Temple and Lehmann bounds for the Debye-screened Cornell potential for bottomonium in the s wave

In the continuum in three dimensions, H = −0.2∇² + V(r), in GeV and GeV⁻¹, for two quarks of mass 5, with V(r) = −0.5e^(−0.1r)/r + 2(1 − e^(−0.1r)). Bound the lowest level E with ℓ = 0, using N-term polynomials in r times r e^(−1.5r) or in r² times r e^(−0.7r²) as reduced radial functions. Errors are relative to the binding energy below V(∞) = 2.

Bounds are rounded outwards (lower ones down, upper ones up), and Temple's parameter ρ is rounded down. Errors and the gap come from the printed numbers; errors marked "under" are worst cases, rounded up.

Temple's bound, E ≥ ⟨H⟩ − σ²/(ρ − ⟨H⟩) with σ² = ⟨H²⟩ − ⟨H⟩², follows from (H − E)(H − ρ) ≥ 0. It needs a ρ above ⟨H⟩ and no higher than the rest of this sector's spectrum. Interval arithmetic shows V ≥ 0.6314 − 0.964/r. That Coulomb potential, a constant plus 0.2[−b/r] with b = 4.82, adds 0.2[−b²/(2n + 2)²] to that constant for n nodes. It therefore has its second level at 0.6314 + 0.2[−(4.82/4)²] ≈ 0.3410, so take ρ = 0.34. For reference, node counting gives −0.06892946 < E < −0.06892945. The tables give the N-term Ritz upper bound, that state's variance and Temple bound, and Lehmann's lower bound. Brackets give errors from the middle of the node count's interval.

For u = r e^(−1.5r), Hu/u = 0.6/r + 1.55 − 0.5e^(−0.1r)/r − 2e^(−0.1r). ⟨1/r⟩ = 3/2 = 1.5, ⟨e^(−0.1r)/r⟩ = 1350/961 ≈ 1.4047867 and ⟨e^(−0.1r)⟩ = 27000/29791 ≈ 0.90631399, so ⟨H⟩ ≈ −0.0650213. The square is 0.36/r² + 1.86/r + 2.4025 − 0.6e^(−0.1r)/r² − 3.95e^(−0.1r)/r − 6.2e^(−0.1r) + 0.25e^(−0.2r)/r² + 2e^(−0.2r)/r + 4e^(−0.2r), so ⟨H²⟩ ≈ 1.62000 + 2.79000 + 2.40250 − 2.61290 − 5.54891 − 5.61915 + 1.05469 + 2.63672 + 3.29590 ≈ 0.01885 and σ² ≈ 0.01462. Temple subtracts 0.01462/0.4050 ≈ 0.03610.
With u normalized and ru added, the matrices of 1, H and H² are S ≈ [[1, 1], [1, 1.33333]], H ≈ [[−0.0650213, −0.0573131], [−0.0573131, 0.1647]] and G ≈ [[0.0188474, −0.044968], [−0.044968, 0.355031]]. From the unrounded entries, Ritz's equation is λ² − 0.577895λ − 0.0419815 ≈ 0. Lehmann's bound, the best Temple bound in the span, is the root below ρ of det(G − ρH − λ(H − ρS)), here λ² − 3.74027λ − 0.283174 ≈ 0.
N | Ritz | its σ² | its Temple bound | Lehmann
1 | −0.0650 (0.19%) | 0.0146 | −0.102 (1.6%) | −0.102 (1.6%)
2 | −0.0652 (0.18%) | 0.0192 | −0.113 (2.1%) | −0.0743 (0.26%)
3 | −0.06863 (0.014%) | 0.000993 | −0.0711 (0.10%) | −0.06942 (0.024%)
4 | −0.0689227 (0.00033%) | 0.000126 | −0.06924 (0.015%) | −0.069001 (0.0035%)
6 | −0.06892877 (0.000033%) | 6.01×10⁻⁶ | −0.068944 (0.00070%) | −0.0689320 (0.00012%)
8 | −0.068929447 (under 7×10⁻⁷%) | 2.92×10⁻⁷ | −0.06893017 (0.000035%) | −0.068929557 (4.9×10⁻⁶%)
At N = 8 (0.1 s), the Ritz state's innermost 1% of probability carries 86% of σ², and its outermost 1% carries 2%. The node count's ρ = 0.476 would take Lehmann's bound to −0.068929526 (3.4×10⁻⁶%).

For u = r e^(−0.7r²), Hu/u = 2.84 − 0.392r² − 0.5e^(−0.1r)/r − 2e^(−0.1r). ⟨r²⟩ = 15/14 ≈ 1.071429, ⟨e^(−0.1r)/r⟩ ≈ 1.239711 and ⟨e^(−0.1r)⟩ ≈ 0.9097724, so ⟨H⟩ ≈ −0.0194005. The square is 8.0656 − 2.22656r² + 0.153664r⁴ − 2.84e^(−0.1r)/r − 11.36e^(−0.1r) + 0.392r e^(−0.1r) + 1.568r²e^(−0.1r) + 0.25e^(−0.2r)/r² + 2e^(−0.2r)/r + 4e^(−0.2r), so ⟨H²⟩ ≈ 8.06560 − 2.38560 + 0.29400 − 3.52078 − 10.33501 + 0.33438 + 1.48065 + 0.63794 + 2.30569 + 3.31601 ≈ 0.1929 and σ² ≈ 0.1925. Temple subtracts 0.1925/0.3594 ≈ 0.5356.
Adding r²u gives S ≈ [[1, 1.07143], [1.07143, 1.91327]], H ≈ [[−0.0194005, −0.0222335], [−0.0222335, 0.535546]] and G ≈ [[0.192879, 0.0777623], [0.0777623, 0.607151]]. From the unrounded entries, Ritz's equation is λ² − 0.713533λ − 0.0142220 ≈ 0. Lehmann's is λ² − 1.01541λ − 0.717160 ≈ 0.
N | Ritz | its σ² | its Temple bound | Lehmann
1 | −0.019 (2.4%) | 0.193 | −0.56 (24%) | −0.56 (24%)
2 | −0.019 (2.4%) | 0.192 | −0.56 (24%) | −0.48 (20%)
3 | −0.048 (1.0%) | 0.173 | −0.50 (21%) | −0.35 (14%)
4 | −0.050 (0.91%) | 0.177 | −0.51 (21%) | −0.34 (13%)
6 | −0.058 (0.53%) | 0.169 | −0.49 (20%) | −0.30 (11%)
8 | −0.0615 (0.36%) | 0.162 | −0.47 (19%) | −0.28 (10%)
At N = 8 (2.5 s), the Ritz state's innermost 1% of probability carries 82% of σ², and its outermost 1% carries 1%.

With ρ = 0.34, the tables give at best −0.068929557 ≤ E ≤ −0.068929447, a gap of 5.3×10⁻⁶%.